Three proposed lower bounds for BBe⁸⁺ at R = 0.66

In atomic units and in the continuum, h = −∇²/2 − 5/r₁ − 4/r₂, with the centres fixed 0.66 apart. E is its lowest level.
Test these claims.
(a) The first atom has at least −25/2, and by Newton's theorem its cloud feels at most 4/0.66 from the other centre, so E ≥ −25/2 − 4/0.66.
(b) Each centre binds the electron by at most its own 1s energy, so E ≥ −25/2 − 8.
(c) By Teller's theorem the total energy, with the repulsion 20/0.66, is at least that of the separated parts, so E ≥ −25/2 − 20/0.66.

Final and intermediate bounds are rounded outwards (lower ones down, upper ones up) unless marked otherwise, with their coefficients and those of P rounded in the safe direction. The gap comes from the printed bounds.

1. A bound that holds. Put ξ = (r₁ + r₂)/0.66, η = (r₂ − r₁)/0.66, x = (1 − η)/2 and ψ = (ξ + c)^σ·e^(βη − pξ)P(x), with σ = 5.94/(2p) − 1. Then hψ/ψ + 2p²/0.66² = (GP/P − f)/(2r₁r₂), where y = 1/(ξ + c),
f = σ[2pc + σ + 1 − 2(p(c² − 1) + cσ)y + (σ − 1)(c² − 1)y²] and GP = x(1 − x)(4(p² − β²)P + 4βP′ − P″) + (1 − 2x)((2β − 0.66)P − P′).
By Barta's inequality, P > 0 and GP ≥ P·max f prove that h is at least −2p²/R², with R the distance between the centres. P comes from the power series, and a polynomial is nonnegative on [0, 1] if its coefficients' running sums are.
At p = 2.1, σ = 5.94/4.2 − 1 ≈ 0.41429, and c = 0.9 gives f ≤ 2.152 + 0.022y + 0.047y² ≤ 2.177 for 0 < y ≤ 1/1.9.
With β = 1, P = 1 − 0.84x + 1.65x² + 0.25x³ + 1.38x⁴ + 1.03x⁵ + 1.12x⁶ has GP − 2.177P = 0.003 + 0.02308x − 0.01745x² + 0.05235x³ + 0.00894x⁴ − 0.04731x⁵ + 44.84816x⁶ − 28.654x⁷ − 15.2768x⁸, with running sums 0.003, 0.02608, 0.00863, 0.06098, 0.06992, 0.02261, 44.87077, 16.21677, 0.93997.
So E ≥ −2·2.1²/0.66² = −2450/121 ≥ −20.248.

2. A trial state. Take e^(−1.86ξ)Y with Y = 1 + 0.7η + 1.1η² + 0.4η³. The volume element is (ξ² − η²)dξ dη. So for charges Z₁ and Z₂ and a decay rate w in ξ, ⟨h⟩ = 2⟨w²(ξ² − 1) + (1 − η²)Y′²/Y² − R(Z₁ + Z₂)ξ − R(Z₁ − Z₂)η⟩/(R²⟨ξ² − η²⟩), with separate averages over ξ and η. The weight e^(−3.72ξ) on ξ > 1 gives ⟨ξ⟩ = 118/93 and ⟨ξ²⟩ = 14549/8649. Also
Y² = 1 + 1.4η + 2.69η² + 2.34η³ + 1.77η⁴ + 0.88η⁵ + 0.16η⁶ and (1 − η²)Y′² = 0.49 + 3.08η + 6.03η² + 2.2η³ − 5.08η⁴ − 5.28η⁵ − 1.44η⁶.
The weight Y² has mean 5968/2625 on |η| < 1, and gives ⟨η⟩ = 5567/11936, ⟨η²⟩ = 8993/17904 and ⟨(1 − η²)Y′²/Y²⟩ = 6711/11936. So
⟨h⟩ ≈ 2(1.86²·0.68216 + 0.562249 − 5.94·1.26882 − 0.66·0.466404)/(0.66²(1.68216 − 0.502290)), and ⟨h⟩ ≤ −19.154.

3. The claims.
(a) comes to −18.561 (rounded down), and is false: the trial state lies at least 0.593 below it. Newton's theorem needs a spherical cloud, and the electron can move towards the other centre.
(b) comes to −20.5. That's true, as E ≥ −20.248, but the argument fails. Each 1s energy uses the whole kinetic energy, and h has it only once.
(c) comes to −42.803 (rounded up). That's true, as E ≥ −20.248, but the argument fails. Teller's theorem is about the Thomas–Fermi functional, not the Schrödinger equation.

Result: −20.248 ≤ E ≤ −19.154. The gap is 5.7% of the trial state's total binding, 19.154.